Casimir bounds for Cu₉ as a ring of 9 with third-neighbour bonds

All 9 sites are Cu²⁺ (s = 1/2). H = Σ J Sᵢ·Sⱼ over 18 bonds (model values, cm⁻¹):
J = 30 on 1–2, 1–9, 2–3, 3–4, 4–5, 5–6, 6–7, 7–8, 8–9
J = 10 on 1–4, 1–7, 2–5, 2–8, 3–6, 3–9, 4–7, 5–8, 6–9
Bound E₀, the lowest of its 512 energies, by splitting H into solvable pieces.

Bounds are rounded outwards (lower ones down, upper ones up). Gaps, the slack and its shares come from the printed numbers.

If H is a sum of pieces, E₀ is at least the sum of their lowest eigenvalues. S(A) sums the spins on the sites A, so S(A)² = Σ s(s+1) + 2Σ Sᵢ·Sⱼ. Two such spins of sizes a and b, coupled to c (written a ⊗ b → c), have S(A)·S(B) = [c(c+1) − a(a+1) − b(b+1)]/2. Images are under the 18 symmetries generated by (2 9)(3 8)(4 7)(5 6) and (1 2 3 4 5 6 7 8 9).

Minimizing each bond, E₀ ≥ −9×30×(1/2)×(1/2 + 1) − 9×10×(1/2)×(1/2 + 1) = −270. That would need S₁·S(2,4,7,9) = −4×0.75 = −3, below its minimum −1.5.

A star is a site with some of its neighbours. A linear program shares the couplings among stars:
  5 S₁·S(2,4,7,9) ≥ −5×(1/2)×(2 + 1) = −7.5 [9 images]
  10 S₁·S(2,9) ≥ −10×(1/2)×(1 + 1) = −10 [9 images]
Pairs in several pieces get their full J: 2×10 + 2×5 = 30 on 1–2; 2×5 = 10 on 1–4 (and pairs equivalent by symmetry). So E₀ ≥ −9×7.5 − 9×10 = −157.5. Triangles such as S(1,4,7)² gain nothing. Bicliques such as S(1,3)·S(2,4,9) gain nothing.

S(A)², S(B)² and S(A)·S(B) commute, so mixed pieces are solvable too, bonded or not:
  (400/51) S(1…9)² ≥ (400/51)×(1/2)×(3/2) = 100/17
  −(20/51) S(1,2,3)·S(5,6,7,8) + (10/51) S(1,2,3)² + (5/51) S(5,6,7,8)² is least at 3/2 ⊗ 2 → 7/2: −(20/51)×3 + (10/51)×(15/4) + (5/51)×6 = 5/34 [9 images]
  −(220/51) S₁·S(3,4,5,6) + (55/51) S(3,4,5,6)² is least at 1/2 ⊗ 1 → 3/2: −(220/51)×(1/2) + (55/51)×2 = 0 [18 images]
  −(400/51) S₁·S(3,8) + (100/51) S(3,8)² is least at 1/2 ⊗ 1 → 3/2: −(400/51)×(1/2) + (100/51)×2 = 0 [9 images]
Pairs in several pieces get their full J: 800/51 + 6×110/51 + 2×20/51 + 3×10/51 = 30 on 1–2; 800/51 + 4×110/51 + 20/51 + 2×10/51 − 2×20/51 − 2×220/51 − 2×400/51 = 0 on 1–3; 800/51 + 2×110/51 + 10/51 − 4×20/51 − 2×220/51 = 10 on 1–4; 800/51 + 200/51 − 6×20/51 − 4×220/51 = 0 on 1–5 (and pairs equivalent by symmetry). Subtract the squares' s(s+1) terms, (3270/17)×(3/4) = 4905/34. So E₀ ≥ 100/17 + 9×5/34 − 4905/34 = −2330/17.

Any state's mean energy bounds E₀ from above. A collinear state with 2, 4, 6, 8 down frustrates 1–7, 1–9, 2–8, 3–9 and gives −8×7.5 − 6×2.5 + 3×2.5 + 7.5 = −60. In a coupled state Sᵢ acts as gᵢS(A) (projection theorem), with g = 1 at first. Joining A to B adds the energy K times the product S(A)·S(B), where K = Σ J gᵢgⱼ over the bonds between them:
  Align S(2,9) to 1: g = 1/2.
  Align S(3,5) to 1: g = 1/2.
  S(3,5) with S₄, 1 ⊗ 1/2 → 1/2: product (0.75 − 2 − 0.75)/2 = −1, K = 2×30×(1/2) = 30, energy −30; g scales by (2 − 1)/0.75 = 4/3 and −1/3.
  S₁ with S(2,9), 1/2 ⊗ 1 → 1/2: product (0.75 − 0.75 − 2)/2 = −1, K = 2×30×(1/2) = 30, energy −30; g scales by (0.75 − 1)/0.75 = −1/3 and 4/3.
  S(1,2,9) with S₇, 1/2 ⊗ 1/2 → 1: product (2 − 0.75 − 0.75)/2 = 0.25, K = 10×(−1/3) = −10/3, energy −5/6; g scales by 1/2 and 1/2.
  S(1,2,7,9) with S₈, 1 ⊗ 1/2 → 1/2: product (0.75 − 2 − 0.75)/2 = −1, K = 10×(1/3) + 30×(1/2) + 30×(1/3) = 85/3, energy −85/3; g scales by (2 − 1)/0.75 = 4/3 and −1/3.
  S(1,2,7,8,9) with S(3,4,5), 1/2 ⊗ 1/2 → 1: product (2 − 0.75 − 0.75)/2 = 0.25, K = 10×(−1/3)×(−2/9) + 30×(4/9)×(2/3) + 2×10×(4/9)×(2/3) + 2×10×(−1/3)×(2/3) = 100/9, energy 25/9; g scales by 1/2 and 1/2.
  S(1…5,7,8,9) with S₆, 1 ⊗ 1/2 → 1/2: product (0.75 − 2 − 0.75)/2 = −1, K = 10×(1/3) + 2×30×(1/3) + 10×(2/9) = 230/9, energy −230/9.
So E₀ ≤ −2×30 − 5/6 − 85/3 + 25/9 − 230/9 = −2015/18, with S = 1/2.

method | certified E₀ | relative gap to −124.02
18 bonds | ≥ −270.00 | 118%
+ 99 stars | ≥ −157.50 | 27%
+ 3 triangles | ≥ −157.50 | 27%
+ 27 bicliques | ≥ −157.50 | 27%
37 pieces as above | ≥ −137.06 | 11%
SDP, ⟨O†O⟩ ≥ 0 for O linear in the spins (4 moments, <0.1 s) | ≥ −224.04 | 81%
SDP, O quadratic (34 moments, <0.1 s) | ≥ −131.03 | 5.7%
collinear | ≤ −60.00 | 52%
coupled | ≤ −111.94 | 9.7%
diagonalization (blocks ≤ 48, <0.1 s) | −124.03 to −124.02 | 0

Uncertified ⟨Sᵢ·Sⱼ⟩, averaged over images, in one of the degenerate ground states (coupled state in brackets): −0.415 (−0.381) on 1–2, −0.132 (−0.102) on 1–4. The last split's slack, −124.02 + 137.06 = 13.04, divides among its pieces by how far their means in that state (from unrounded correlations) exceed their minima:
piece | mean | minimum | share with images
−(220/51) S₁·S(3,4,5,6) + (55/51) S(3,4,5,6)² | 0.516 | 0 | 71%
−(400/51) S₁·S(3,8) + (100/51) S(3,8)² | 0.30 | 0 | 21%
−(20/51) S(1,2,3)·S(5,6,7,8) + (10/51) S(1,2,3)² + (5/51) S(5,6,7,8)² | 0.26 | 5/34 | 8%
(400/51) S(1…9)² | 100/17 | 100/17 | 0%

Diagonalization finds S = 1/2 for the ground state. It puts other total spins, led by 3/2, above −92.44, so at least 31.58 cm⁻¹ higher.